The best order of 5 unequal inverse-square repellers in a linear harmonic trap

5 classical particles move on the x axis: 1 of kind A (charge q = 1, trap energy 0.5x²), 3 of kind B (charge q = 2, trap energy x²) and 1 of kind C (charge q = 6, trap energy 3x²). A pair at distance r adds qq′/r². Find the order in the ground state, and enclose its energy E₀.

Bounds, including the cost of other orders, are rounded outwards (lower ones down, upper ones up), and the closest rival's energy down and its slack up. Percentages come from the printed bounds.

Clusters first. Write each trap energy as kx²/2. The k total 13, so Lagrange's identity bounds the trap energy below by Σ_pairs kk′r²/26, and each pair can be minimized alone.
pair | number | energy | best r | minimum
AB | 3 | (1/13)r² + 2/r² | 2.258 | 0.7845
AC | 1 | (3/13)r² + 6/r² | 2.258 | 2.3534
BB | 3 | (2/13)r² + 4/r² | 2.258 | 1.5689
BC | 3 | (6/13)r² + 12/r² | 2.258 | 4.7068
So E₀ ≥ 23.53. The sum of a triple's three such pair energies has the minimum (certified as below) ABB 3.725 (×3), ACB 8.591 (×3), BBB 5.765 (×1), BCB 12.403 (×3). Each pair lies in 3 triples, and dividing the total by 3 gives E₀ ≥ 26.64. The 5 clusters of 4, divided by 3, give 30.19.

In a fixed order each pair energy is convex in x′ − x, so it lies above its tangent at trial positions, a constant force 2qq′/r³. The particles then decouple. With G the net force on one from the others, minimizing kx²/2 − Gx gives E ≥ E_trial − Σ (kx − G)²/(2k) for that whole order. Take ABCBB at −3.01, −1.82, −0.21, 1.35, 2.6. For each later particle, a row gives the distance, the pair energy and the force on that particle.
A₁ | 1.19, 1.4123, 2.3737 | 2.8, 0.7653, 0.5466 | 4.36, 0.1052, 0.0483 | 5.61, 0.0635, 0.0227
B₂ | 1.61, 4.6295, 5.7509 | 3.17, 0.3981, 0.2511 | 4.42, 0.2047, 0.0926
C₃ | 1.56, 4.931, 6.3218 | 2.81, 1.5197, 1.0817
B₄ | 1.25, 2.56, 4.096
particle | G | kx | slack
A₁ | −2.9913 | −3.01 | 0.00017
B₂ | −3.7209 | −3.64 | 0.0016
C₃ | −1.106 | −1.26 | 0.0020
B₄ | 2.5252 | 2.7 | 0.0076
B₅ | 5.293 | 5.2 | 0.0022
The rows' pair energies sum to 2.3463 + 5.2323 + 6.4507 + 2.56, and the trap adds 16.5573. The minimum for ABCBB is therefore in [33.133, 33.147].

trial for ABCBB | lower | upper | gap/E₀
equal spacing 1.4 from −3, matched to the equilibrium | 24.2 | 33.9 | 29%
equilibrium rounded to 0.1 | 32.73 | 33.18 | 1.4%
equilibrium rounded to 0.01 | 33.133 | 33.147 | 0.042%
equilibrium rounded to 0.001 | 33.145683 | 33.145726 | 0.00013%
Measured from the final upper bound, the cluster bounds leave 29%, 20% and 8.9%.

The closest rival, ABBCB, taken at −3.15, −2, −0.84, 0.67, 2.42, has the unbalanced forces −0.043, 0.151, −0.072, −0.051, −0.015, so it can't go below its energy less its slack, 33.651 − 0.009 = 33.642. Certifying all 10 orders (up to reflection) at their equilibria, in interval arithmetic, took 0.01 s.
rank | order | spacings | E, at least
1 | ABCBB | 1.19, 1.62, 1.55, 1.26 | 33.145720
2 | ABBCB | 1.16, 1.15, 1.51, 1.75 | 33.650
3 | BACBB | 1.06, 1.37, 1.55, 1.26 | 33.693
4 | BABCB | 1.01, 0.95, 1.49, 1.75 | 34.36
5 | ACBBB | 1.67, 1.49, 1.10, 1.22 | 34.46
6 | BBACB | 1.22, 0.93, 1.27, 1.74 | 34.48
7 | ABBBC | 1.14, 1.12, 1.07, 1.49 | 36.12
8 | BABBC | 1.00, 0.92, 1.06, 1.48 | 36.89
9 | BBBAC | 1.21, 1.07, 0.88, 1.25 | 37.05
10 | BBABC | 1.20, 0.89, 0.87, 1.47 | 37.19
The first equilibrium's energy is at most 33.145721. So 33.145720 ≤ E₀ ≤ 33.145721, and the ground state is ABCBB. Any inequivalent order costs at least 0.50 more, about 1.5% of E₀.